The dipole moment μ_z of NiF from density matrices under an energy cap

NiF has a bond of 1.76 Å, with z pointing from Ni to F. Ĥ is the Coulomb Hamiltonian of 5 electrons (32 more are frozen) in 9 orbitals: 4π³ 9σ² of Hartree–Fock (ROHF) in def2-TZVP, and the 6 virtual combinations with the largest summed exchange integrals with them. Its rounded integrals define a finite-basis problem, not the continuum one. Energies are in mEh, with totals counted from E(ROHF) = −1606.289 Eh. The spin-averaged Fock levels are 4π −436/−71, 9σ −411 (73% on Ni), 10σ 3227, 5π 3504/4809, 11σ 5930, 6π 6075 and 2δ 6092. Percentages are uncertified weights of orbitals on atoms and, below, of vectors in excitations i → a of the ROHF determinant (only the largest are listed).

ψ is the lowest of 488 ²B₁ states (in C₂v), and A is the dipole moment μ_z, Σqz over all charges q, about the centre of nuclear charge (in D). Operators are projected on these states. Enclose ⟨A⟩ in ψ by semidefinite programs over the 534 elements of the spin-averaged one- and two-electron density matrices, given the electron number N, the spin S and an upper bound U on the energy. Only the mean of S² is imposed, which is weaker than working in the state of largest S_z. Bounds are rounded outwards. Widths are taken from the printed bounds; other table entries, intermediate steps and diagnostics use unrounded values.

The one-electron matrix of A has the rounded eigenvalues −1.07, −0.3, 1.06, 1.87, 2.07 (×2), 2.2, 2.27, 3.1, and the frozen electrons add −6.35. Filling the unrounded ones from either end with 3 up spins and 2 down spins gives A₋ = −8.1 ≤ A ≤ A₊ = 6.6. Shell by shell, ROHF gives −6.35157 (frozen electrons) + 3×0.01304 (4π) − 2×0.06768 (9σ) ≈ −6.4478. Every state has ⟨O†O⟩ ≥ 0 for O ~ aa (D), a†a† (Q) and a†a (G), and ⟨O†O + OO†⟩ ≥ 0 for aaa (T1) and a†aa (T2). For O ~ a†a that keep its spin and spatial symmetry, the eigenstate ψ also obeys 10 Brillouin equations ⟨[Ĥ, O]⟩ = 0 (B) and, being the lowest, stability, ⟨[O†, [Ĥ, O]]⟩ ≥ 0 (St). So ⟨A⟩ lies between the extremes of A over all density matrices that pass these tests and have ⟨Ĥ⟩ ≤ U; no gap is needed. With U = −25.86, from full CI, verified dual solutions give these intervals, whose widths are in units of 0.0108, the distance from ROHF's −6.4478 to the uncertified true −6.4370:
conditions | largest block | seconds | energy ≥ | ⟨A⟩ | width
D and occupations ≤ 2 | 19 | 0.43 | −266 | [−7.0, −2.5] | 420
DQ | 19 | 0.53 | −107 | [−6.8, −4.3] | 230
DQG | 29 | 1.2 | −29.1 | [−6.51, −6.33] | 17
DQG + B | 29 | 1.1 | −29.1 | [−6.443, −6.349] | 8.7
DQG + T1 + T2 | 220 | 33 | −26.40 | [−6.463, −6.402] | 5.6
DQG + T1 + T2 + B | 220 | 32 | −26.40 | [−6.440, −6.416] | 2.2

B removes 48% of the DQG width. It cannot raise the energy bound, since the relaxed set is closed under orbital rotations. T1 and T2 take the distance from that bound to U from 3.24 to 0.54, for which a square-root law predicts a width of 0.18×√(0.54/3.24) ≈ 0.073; it is 0.061. Keeping occupations between 0 and 2, DQG + B gives [−6.5, −4.7] without D, [−6.45, −5.84] without Q and [−6.5, −4.3] without G.

On states of this N and S, with the squares O†O sorted by O's spin, the DQG certificates read, with rounded multipliers, A + 6.51 ⪰ 0.0109(U − Ĥ) + squares, whose mean in ψ includes 52% from singlet G, 25% from triplet D and 12% from triplet G; and −6.33 − A ⪰ 0.0229(U − Ĥ) + squares, whose mean in ψ includes 36% from singlet G, 27% from triplet D and 17% from triplet G. DQG's extreme one-electron density matrices (uncertified) differ most in:
element | of A | at the minimum | in ψ | at the maximum
4π (one orbital) | 2.08 | 0.999 | 0.999 | 1.029
9σ–11σ | 0.69 | −0.020 | −8×10⁻⁵ | 0.009
9σ | −0.07 | 1.996 | 1.997 | 1.969
4π–6π | 0.95 | −0.014 | 7×10⁻⁵ | 0.007
The minimum has |⟨[Ĥ, O]⟩| = 250 for the rotation of 9σ into 11σ, and a violated doublet T2 condition, led by a†(4π) a(4π) a(9σ). The maximum has |⟨[Ĥ, O]⟩| = 120 for the rotation of 9σ into 11σ, and a violated doublet T2 condition, led by a†(4π) a(4π) a(5π).

Looser caps give these intervals, beside the extremes over genuine states under the same cap:
cap U | all ²B₁ states (uncertified) | DQG | DQG + B | DQG + B + St
none | – | [−8.1, 6.6] | [−6.7, 4.3] | [−6.7, 4.1]
0 (ROHF) | [−6.63, −6.23] | [−6.64, −5.80] | [−6.45, −5.82] | [−6.45, −5.82]
−25.8 (CISD) | [−6.447, −6.427] | [−6.51, −6.33] | [−6.443, −6.347] | [−6.443, −6.347]
−25.86 (full CI) | [−6.4411, −6.4330] | [−6.51, −6.33] | [−6.443, −6.349] | [−6.443, −6.349]

With no cap, B and St leave 73% of DQG's interval, and B alone 75%. The ROHF value, −6.4478, is first excluded by DQG + B, and DQG + T1 + T2 + B proves that correlation in this space raises ⟨A⟩ by 0.007 to 0.032 D. ⟨A⟩ is negative, as D and occupations ≤ 2 is the first to prove, so that the F end is the negative one.